An image state outside a metal

The image charge is 1, and its plane lies β = 4 behind the wall, so v = 0.25/(z + 4). In atomic units H = −½ d²/dz² + V on the continuum z > 0, with a hard wall at 0 and V = −v. Enclose E, the second level.

Bounds are rounded outwards (lower ones down, upper ones up), and coefficients so as to lower each tangent and raise the parabola. Gaps and percentages come from the printed numbers.

Near 0, v ≈ 0.0625 − (1/64)z, and far out v ≈ 0.25/z − 1/z². Since V ≥ −0.25/z, the Coulomb level with one node, n = 2, gives E ≥ −0.25²/(2·2²) = −1/128. V is convex in 1/z, so it lies above its tangent at z = 22, −0.00148 − 0.179/z. Hence E ≥ −0.00148 − 0.179²/(2·2²) ≥ −0.00549. V is concave in z², so it lies below the parabola −0.00601 + 0.0000005894z² that touches at z = 57. Its frequency is ω = √0.0000011788, so E ≤ −0.00601 + 3.5ω ≤ −0.0022.

Some values, each from the unrounded v:
z | z·v | V | tangent | parabola
1 | 0.0500 | −0.0500 | −0.180 | −0.00601
4 | 0.125 | −0.0313 | −0.0462 | −0.00600
10 | 0.179 | −0.0179 | −0.0194 | −0.00595
20 | 0.208 | −0.0104 | −0.0104 | −0.00577
30 | 0.221 | −0.00735 | −0.00745 | −0.00548
40 | 0.227 | −0.00568 | −0.00596 | −0.00507
60 | 0.234 | −0.00391 | −0.00446 | −0.00389
100 | 0.240 | −0.00240 | −0.00327 | −1.16e-4
200 | 0.245 | −0.00123 | −0.00238 | 0.0176

Temple's E ≥ ⟨H⟩ − variance/(ρ − ⟨H⟩) needs a floor ρ under all but two levels. The tangent at z = 43, with n = 3, gives −0.000453 − 0.2093²/(2·3²) ≥ −0.002887. That is used as ρ.

Lehmann's and Ritz's bounds from z (1 + αz)exp(−αz), with a geometric sequence of α chosen afresh in each row. The moments (uncertified) are Ritz's, and the variance is that of the mixture with the highest Temple bound. Gaps are relative to the binding at the best upper bound.
functions | first α | ratio | ⟨z⟩ | ⟨v⟩ | variance | lower | upper | gap/binding | seconds, given the α
2 | 0.089 | 1.3 | 39.1 | 0.00734 | 1.4e-7 | −0.004442 | −0.004344 | 0.023 | 0.02
3 | 0.076 | 1.5 | 40.5 | 0.00723 | 2.5e-8 | −0.004360 | −0.004343 | 0.0039 | 0.02
4 | 0.09 | 1.3 | 39.3 | 0.00735 | 3.0e-9 | −0.0043506 | −0.0043485 | 4.8e-4 | 0.02
6 | 0.09 | 1.3 | 39.4 | 0.00734 | 4.6e-10 | −0.00434893 | −0.00434872 | 4.8e-5 | 0.02
9 | 0.09 | 1.2 | 39.4 | 0.00734 | 3.0e-12 | −0.0043487932 | −0.0043487913 | 4.4e-7 | 0.02

So −0.0043487932 ≤ E ≤ −0.0043487913. Half of the variance comes from z < 2.7 with two functions, and from z < 9.0 with 9. Relative to the binding energy, the earlier lower bounds fall short of the best upper one by 80% (Coulomb) and 26% (tangent). The state is bound by about 118 meV, 2.1 nm above the wall on average.

Some low levels:
level | tangent | parabola | lower | upper
1 | −0.01309 | −0.00815 | −0.0112730 | −0.0112729
2 | −0.00549 | −0.0022 | −0.0043488 | −0.0043487
3 | −0.002887 | −0.00097 | −0.0023010 | −0.0023008
4 | −0.001749 | −0.000536 | −0.0014225 | −0.0014223
The first two levels' upper bounds give binding energies in the ratio 2.6, against 4 for 1/z.